Two-sided bounds for a Dirac particle in the soft-core Coulomb potential

In the continuum in three dimensions (ħ = c = 1, unit mass), the radial Dirac equations are G′ + κG/r = (1 + E − V)F and F′ − κF/r = (1 − E + V)G, with V = −0.4/√(r² + 0.25). Bound the lowest level above −1 for κ = −1 (1s1/2), κ = −2 (2p3/2) and κ = 1 (2p1/2). Errors are relative to the binding energy 1 − E.

Bounds are rounded outwards (lower ones down, upper ones up). Errors come from the printed numbers.

Eliminating F shows that Q = ∫[(G′ + κG/r)²/(1 + E − V) + (1 − E + V)G²] dr vanishes on an eigenfunction. Its denominator is positive for E > −1, as V ≤ 0. Completing the square with any guess y(r) for −F/G gives Q ≥ ∫(1 + y²)(L − E)G² dr, where L = V + (1 − y² + y′ − 2κy/r)/(1 + y²). So E ≥ inf L. Since Q falls as E rises, any G with Q < 0 at a trial energy under 1 puts a level below it (Talman's minimax). Averages are taken in G². From a simple start, and with coefficients from convex optimization, each step adds the term that does best and can be rounded and proved in interval arithmetic, with near ties going to the shorter formula. A few of the others, picked by rank, are compared with it, using unrounded and uncertified optima. The tables give L at a few radii, the lower bound's error, and the time to round and prove it. Errors are measured from the middle of a validated node count's interval.

Take κ = −1 (1s1/2). As V ≥ −0.4/r, E ≥ √(1 − 0.4²) ≥ 0.9165 (16%).
1. With y = 0.2, L = V + (0.96 + 0.4/r)/1.04 ≥ 0.9197, tightest at r ≈ 3.1.
2. Adding r/(0.04 + r²) removes 82% of the error. That gain would be 98% as large with r/√(1 + r²) and 35% with 1/(2 + r). With y = 0.1949 − 0.05r/(0.04 + r²), y′ + 2y/r = 0.3898/r − 1.25(3 + 25r²)/(1 + 25r²)² and L ≥ 0.9267, tightest at r ≈ 1.8 and ∞.
3. Adding e^(−r) removes 67% of the error. That gain would be 91% as large with r e^(−2r) and 18% with r/(100 + r²). With y = 0.193 − 0.042r/(0.04 + r²) − 0.0268e^(−r), y′ + 2y/r = 0.386/r − 1.05(3 + 25r²)/(1 + 25r²)² + 0.0268(r − 2)e^(−r)/r and L ≥ 0.92771, tightest at r ≈ 4.3.
A node count gives 0.9282035 < E < 0.9282036.
step | L(0.6) | L(1.9) | L(3.7) | L(6.4) | L(10) | error | time
1 | 1.0520 | 0.9219 | 0.9199 | 0.9209 | 0.9216 | 12% | 20 ms
2 | 0.9521 | 0.9268 | 0.9276 | 0.9277 | 0.9276 | 2.1% | 0.2 s
3 | 0.93829 | 0.92805 | 0.92774 | 0.92786 | 0.92808 | 0.69% | 0.2 s
G = r e^(−0.36r) has ⟨V⟩ ≈ −0.1345696 and ⟨0.36²/(1.92838 − V)⟩ ≈ 0.0629430, whose sum is below −0.07162, so E ≤ 0.92838 (0.25%). G = r^1.06 e^(−0.381r) has ⟨V⟩ ≈ −0.13494741 and ⟨(0.06/r − 0.381)²/(1.928218 − V)⟩ ≈ 0.06316483, whose sum is below −0.071782, so E ≤ 0.928218 (0.020%). The Schrödinger equation gives about 0.92965, rest mass included, which these bounds exclude even without the node count.

Take κ = −2 (2p3/2). As V ≥ −0.4/r, E ≥ √(1 − (0.4/2)²) ≥ 0.97979 (0.71%).
1. With y = 0.1006, L = V + (0.98987964 + 0.4024/r)/1.01012036 ≥ 0.979848, tightest at r ≈ 9.6.
2. Adding r/√(4 + r²) removes 81% of the error. That gain would be 68% as large with e^(−0.2r). With y = 0.083 + 0.0175r/√(4 + r²), y′ + 4y/r = 0.332/r + 0.07(5 + r²)/(4 + r²)^(3/2) and L ≥ 0.979916, tightest at r ≈ 11.
3. Adding r/(25 + r²) removes 62% of the error. That gain would be 98% as large with e^(−0.5r). With y = 0.0839 + 0.01677r/√(4 + r²) − 0.0025r/(25 + r²), y′ + 4y/r = 0.3356/r + 0.06708(5 + r²)/(4 + r²)^(3/2) − 0.0025(125 + 3r²)/(25 + r²)² and L ≥ 0.9799257, tightest at r ≈ 9.1.
A node count gives 0.979931567 < E < 0.979931568.
step | L(3) | L(6.9) | L(12) | L(18) | L(30) | error | time
1 | 0.98123 | 0.979877 | 0.979855 | 0.979880 | 0.979910 | 0.42% | 20 ms
2 | 0.979958 | 0.979930 | 0.979917 | 0.979929 | 0.979949 | 0.078% | 0.1 s
3 | 0.9799278 | 0.9799260 | 0.9799258 | 0.9799261 | 0.9799273 | 0.029% | 0.2 s
G = r² e^(−0.2r) has ⟨V⟩ ≈ −0.039872193 and ⟨0.2²/(1.9799341 − V)⟩ ≈ 0.019806282, whose sum is below −0.0200659, so E ≤ 0.9799341 (0.013%). G = r^1.99 e^(−0.201r) has ⟨V⟩ ≈ −0.0402696320 and ⟨(0.01/r + 0.201)²/(1.9799318 − V)⟩ ≈ 0.0202013898, whose sum is below −0.0200682, so E ≤ 0.9799318 (0.0012%).

Take κ = 1 (2p1/2).
1. With y = −1.08/r + 0.07, y′ − 2y/r = 3.24/r² − 0.14/r and L ≥ 0.9746, tightest at r ≈ 7.5.
2. Adding r/(0.5 + r) removes 99.5% of the error. That gain would be 98% as large with 1/(1 + r). With y = −0.656/r − 1.5853 + 1.68796r/(0.5 + r), y′ − 2y/r = 1.968/r² + 3.1706/r − 3.37592(1 + 4r)/(1 + 2r)² and L ≥ 0.979139, tightest at r ≈ 13.
3. Adding r/(0.25 + r²) removes 66% of the error. That gain would be 72% as large with r/√(1 + r²). With y = −0.78/r − 1.605 + 1.70763r/(0.5 + r) + 0.1328r/(0.25 + r²), y′ − 2y/r = 2.34/r² + 3.21/r − 3.41526(1 + 4r)/(1 + 2r)² − 0.5312(1 + 12r²)/(1 + 4r²)² and L ≥ 0.9791533, tightest at r ≈ 8.2 and ∞.
A node count gives 0.979160755 < E < 0.979160756.
step | L(3) | L(6.4) | L(11) | L(17) | L(30) | error | time
1 | 1.0024 | 0.9750 | 0.9761 | 0.9794 | 0.9833 | 22% | 0.1 s
2 | 0.979143 | 0.979143 | 0.979140 | 0.979140 | 0.979141 | 0.10% | 0.3 s
3 | 0.9792051 | 0.9791553 | 0.9791546 | 0.9791572 | 0.9791583 | 0.036% | 0.5 s
G = r² e^(−0.21r) has ⟨V⟩ ≈ −0.04185251 and ⟨(3/r − 0.21)²/(1.979192 − V)⟩ ≈ 0.02104415, whose sum is below −0.020808, so E ≤ 0.979192 (0.15%). G = r^1.88 e^(−0.201r) has ⟨V⟩ ≈ −0.0425986713 and ⟨(2.88/r − 0.201)²/(1.9791613 − V)⟩ ≈ 0.0217599055, whose sum is below −0.0208387, so E ≤ 0.9791613 (0.0026%).

Without the node counts, the best bounds above put E(−2) − E(−1) between 0.05170 and 0.05223, and E(1) − E(−2) between −0.000779 and −0.000764, which fixes the sign of this spin–orbit splitting.